Casimir bounds for V₁₀ as a 10-site fragment of the face-centred cubic lattice

Sites 1, 2, 3, 4, 7, 8, 9, 10 are V³⁺ (s = 1); sites 5, 6 are V⁴⁺ (s = 1/2). H = Σ J Sᵢ·Sⱼ over 18 bonds (model values, cm⁻¹):
J = 60 on 2–5, 2–6, 4–5, 4–6, 5–7, 5–9, 6–7, 6–9
J = 20 on 1–2, 1–3, 2–4, 2–7, 3–7, 4–8, 4–9, 7–9, 8–10, 9–10
Bound E₀, the lowest of its 26,244 energies, by splitting H into solvable pieces.

Bounds are rounded outwards (lower ones down, upper ones up). Gaps, the slack and its shares come from the printed numbers.

If H is a sum of pieces, E₀ is at least the sum of their lowest eigenvalues. S(A) sums the spins on the sites A, so S(A)² = Σ s(s+1) + 2Σ Sᵢ·Sⱼ. Two such spins of sizes a and b, coupled to c (written a ⊗ b → c), have S(A)·S(B) = [c(c+1) − a(a+1) − b(b+1)]/2. Images are under the 8 symmetries generated by (5 6), (1 8)(2 4)(3 10)(7 9) and (1 3)(2 7)(4 9)(8 10).

Minimizing each bond, E₀ ≥ −10×20×1×(1 + 1) − 8×60×(1/2)×(1 + 1) = −880. That would need S₂·S(1,4,5,6,7) = −3×2 − 2×1 = −8, below its minimum −5.

A star is a site with some of its neighbours. A linear program shares the couplings among stars:
  10 S₂·S(1,4,5,6,7) ≥ −10×1×(4 + 1) = −50; likewise S₄·S(2,5,6,8,9), S₇·S(2,3,5,6,9) and S₉·S(4,5,6,7,10)
  50 S₅·S(2,4,7,9) ≥ −50×(1/2)×(4 + 1) = −125; likewise S₆·S(2,4,7,9)
  10 S₁·S(2,3) ≥ −10×1×(2 + 1) = −30; likewise S₃·S(1,7), S₈·S(4,10) and S₁₀·S(8,9)
Pairs in several pieces get their full J: 2×10 = 20 on 1–2, 1–3, 2–4, 2–7; 50 + 10 = 60 on 2–5 (and pairs equivalent by symmetry). So E₀ ≥ −4×50 − 2×125 − 4×30 = −570. No weights do better: ⟨Sᵢ·Sⱼ⟩ = −1 on 1–2, 2–4, 3–7, 4–8, 7–9, 9–10; −2 on 1–3, 8–10; −0.625 on 2–5, 2–6, 4–5, 4–6, 5–7, 5–9, 6–7, 6–9; −1.75 on 2–7, 4–9 obeys all such inequalities at this energy. But it makes S(2,5,7)² = 4.75 + 2×(−2×0.625 − 1.75) = −1.25, below its minimum 0.75.

Adding triangles:
  30 S₅·S(2,4,7,9) ≥ −30×(1/2)×(4 + 1) = −75; likewise S₆·S(2,4,7,9)
  10 S₂·S(1,5,6) ≥ −10×1×(2 + 1) = −30; likewise S₄·S(5,6,8), S₇·S(3,5,6) and S₉·S(5,6,10)
  10 S₁·S(2,3) ≥ −10×1×(2 + 1) = −30; likewise S₃·S(1,7), S₈·S(4,10) and S₁₀·S(8,9)
  5 S(2,4,5)² ≥ 5×(1/2)×(3/2) = 3.75; likewise S(2,4,6)², S(5,7,9)² and S(6,7,9)²
  5 S(2,5,7)² ≥ 5×(1/2)×(3/2) = 3.75; likewise S(2,6,7)², S(4,5,9)² and S(4,6,9)²
Pairs in several pieces get their full J: 2×10 = 20 on 1–2, 1–3, 2–4, 2–7; 30 + 3×10 = 60 on 2–5 (and pairs equivalent by symmetry). Subtract the squares' s(s+1) terms, 40×0.75 + 80×2 = 190. So E₀ ≥ −2×75 − 4×30 − 4×30 + 4×3.75 + 4×3.75 − 190 = −550. Bicliques such as S(2,9)·S(4,5,6,7) gain nothing.

S(A)², S(B)² and S(A)·S(B) commute, so mixed pieces are solvable too, bonded or not:
  −(5/21) S(1,2,3,5,7)·S(4,6,8,9,10) + (25/6) S(1,2,3,5,7)² + (25/6) S(4,6,8,9,10)² is least at 1/2 ⊗ 1/2 → 1: −(5/21)×(1/4) + (25/6)×(3/4) + (25/6)×(3/4) = 130/21 [2 images]
  −(20/21) S₁·S(4…8,10) + (5/21) S(4…8,10)² is least at 1 ⊗ 2 → 3: −(20/21)×2 + (5/21)×6 = −10/21 [4 images]
  −(40/21) S(1,10)·S(4,5,6,7) + (20/21) S(4,5,6,7)² is least at 2 ⊗ 2 → 4: −(40/21)×4 + (20/21)×6 = −40/21 [2 images]
  −(40/21) S(5,6)·S(1,3,8,10) + (25/21) S(1,3,8,10)² is least at 1 ⊗ 0 → 1: −(40/21)×0 + (25/21)×0 = 0
  (970/21) S(5,6)·S(2,4,7,9) − (55/21) S(5,6)² + (155/21) S(2,4,7,9)² is least at 1 ⊗ 3 → 2: (970/21)×(−4) − (55/21)×2 + (155/21)×12 = −710/7
  −(40/7) S₂·S(3,7,9) + (10/7) S(3,7,9)² is least at 1 ⊗ 2 → 3: −(40/7)×2 + (10/7)×6 = −20/7 [4 images]
  −(30/7) S₁·S(5,7) + (10/7) S(5,7)² is least at 1 ⊗ 3/2 → 5/2: −(30/7)×(3/2) + (10/7)×(15/4) = −15/14 [8 images]
  −(40/7) S₂·S₉ ≥ −(40/7)×1×1 = −40/7; likewise S₄·S₇
Pairs in several pieces get their full J: 2×25/3 + 20/7 + 10/21 = 20 on 1–2; 2×25/3 + 50/21 + 2×10/21 = 20 on 1–3; 20/7 + 10/21 − 2×5/21 − 20/21 − 40/21 = 0 on 1–4; 25/3 + 2×10/21 − 5/21 − 20/21 − 2×40/21 − 30/7 = 0 on 1–5; 2×25/3 + 10/21 − 20/21 − 40/21 − 2×30/7 − 40/7 = 0 on 1–7; 50/21 − 2×5/21 − 2×20/21 = 0 on 1–8, 1–10; 10/21 − 2×5/21 = 0 on 1–9; 310/21 + 2×20/7 − 2×5/21 = 20 on 2–4; 970/21 + 25/3 + 20/7 + 40/21 + 2×10/21 − 5/21 = 60 on 2–5; 310/21 + 2×25/3 − 2×40/7 = 20 on 2–7; 310/21 + 40/21 + 2×10/21 − 2×5/21 − 3×40/7 = 0 on 2–9; 2×40/21 + 4×10/21 − 2×5/21 − 110/21 = 0 on 5–6 (and pairs equivalent by symmetry). Subtract the squares' s(s+1) terms, (960/7)×2 + (200/7)×(3/4) = 2070/7. So E₀ ≥ 2×130/21 − 4×10/21 − 2×40/21 − 710/7 − 4×20/7 − 8×15/14 − 2×40/7 − 2070/7 = −8860/21.

Any state's mean energy bounds E₀ from above. A collinear state with 3, 5, 6, 8 down frustrates 1–2, 2–4, 2–7, 4–9, 7–9, 9–10 and gives −8×30 − 4×20 + 6×20 = −200. In a coupled state Sᵢ acts as gᵢS(A) (projection theorem), with g = 1 at first. Joining A to B adds the energy K times the product S(A)·S(B), where K = Σ J gᵢgⱼ over the bonds between them:
  Align S(2,3) to 2: g = 1/2.
  Align S(4,10) to 2: g = 1/2.
  Align S(5,6) to 1: g = 1/2.
  S(4,10) with S₈, 2 ⊗ 1 → 1: product (2 − 6 − 2)/2 = −3, K = 2×20×(1/2) = 20, energy −60; g scales by (6 − 3)/2 = 3/2 and −1/2.
  S₁ with S(2,3), 1 ⊗ 2 → 1: product (2 − 2 − 6)/2 = −3, K = 2×20×(1/2) = 20, energy −60; g scales by (2 − 3)/2 = −1/2 and 3/2.
  S(4,8,10) with S₇, 1 ⊗ 1 → 2: product (6 − 2 − 2)/2 = 1, K = 0, energy 0; g scales by 1/2 and 1/2.
  S(1,2,3) with S₉, 1 ⊗ 1 → 2: product (6 − 2 − 2)/2 = 1, K = 0, energy 0; g scales by 1/2 and 1/2.
  S(1,2,3,9) with S(4,7,8,10), 2 ⊗ 2 → 2: product (6 − 6 − 6)/2 = −3, K = 20×(3/8)×(3/8) + 4×20×(3/8)×(1/2) + 20×(1/2)×(1/2) = 22.8125, energy −68.4375; g scales by 1/2 and 1/2.
  S(1,2,3,4,7,8,9,10) with S(5,6), 2 ⊗ 1 → 1: product (2 − 6 − 2)/2 = −3, K = 4×60×(3/16)×(1/2) + 4×60×(1/4)×(1/2) = 52.5, energy −157.5.
So E₀ ≤ −2×60 − 68.4375 − 157.5 = −345.9375, with S = 1.

method | certified E₀ | relative gap to −391.46
18 bonds | ≥ −880.00 | 125%
+ 130 stars | ≥ −570.00 | 46%
+ 8 triangles | ≥ −550.00 | 40%
+ 32 bicliques | ≥ −550.00 | 40%
24 pieces as above | ≥ −421.91 | 7.8%
best mixed pieces found (0.3 s) | ≥ −419.26 | 7.1%
SDP, ⟨O†O⟩ ≥ 0 for O linear in the spins (13 moments, <0.1 s) | ≥ −623.79 | 59%
SDP, O quadratic (209 moments, 0.2 s) | ≥ −401.23 | 2.5%
collinear | ≤ −200.00 | 49%
coupled | ≤ −345.93 | 12%
diagonalization (blocks ≤ 1030, 0.9 s) | −391.47 to −391.46 | 0

Uncertified ⟨Sᵢ·Sⱼ⟩, averaged over images, in the ground state (coupled state in brackets): −1.387 (−1.031) on 1–2, −1.285 (−1.500) on 1–3, −0.477 (−0.586) on 2–4, −0.394 (−0.328) on 2–5, −0.522 (−0.563) on 2–7. The last split's slack, −391.46 + 421.91 = 30.45, divides among its pieces by how far their means in that state (from unrounded correlations) exceed their minima:
piece | mean | minimum | share with images
−(40/7) S₂·S(3,7,9) + (10/7) S(3,7,9)² | −0.98 | −20/7 | 25%
−(5/21) S(1,2,3,5,7)·S(4,6,8,9,10) + (25/6) S(1,2,3,5,7)² + (25/6) S(4,6,8,9,10)² | 9.5 | 130/21 | 22%
(970/21) S(5,6)·S(2,4,7,9) − (55/21) S(5,6)² + (155/21) S(2,4,7,9)² | −95.2 | −710/7 | 20%
−(30/7) S₁·S(5,7) + (10/7) S(5,7)² | −0.51 | −15/14 | 15%
−(40/21) S(1,10)·S(4,5,6,7) + (20/21) S(4,5,6,7)² | −1.02 | −40/21 | 6%
−(40/21) S(5,6)·S(1,3,8,10) + (25/21) S(1,3,8,10)² | 1.7 | 0 | 6%
−(40/7) S₂·S₉ | −5.05 | −40/7 | 4%
−(20/21) S₁·S(4…8,10) + (5/21) S(4…8,10)² | −0.25 | −10/21 | 3%
Rounding makes the shares total 101%.

Diagonalization finds S = 0 for the ground state, not the coupled state's 1. It puts other total spins, led by 1, above −384.96, so at least 6.5 cm⁻¹ higher.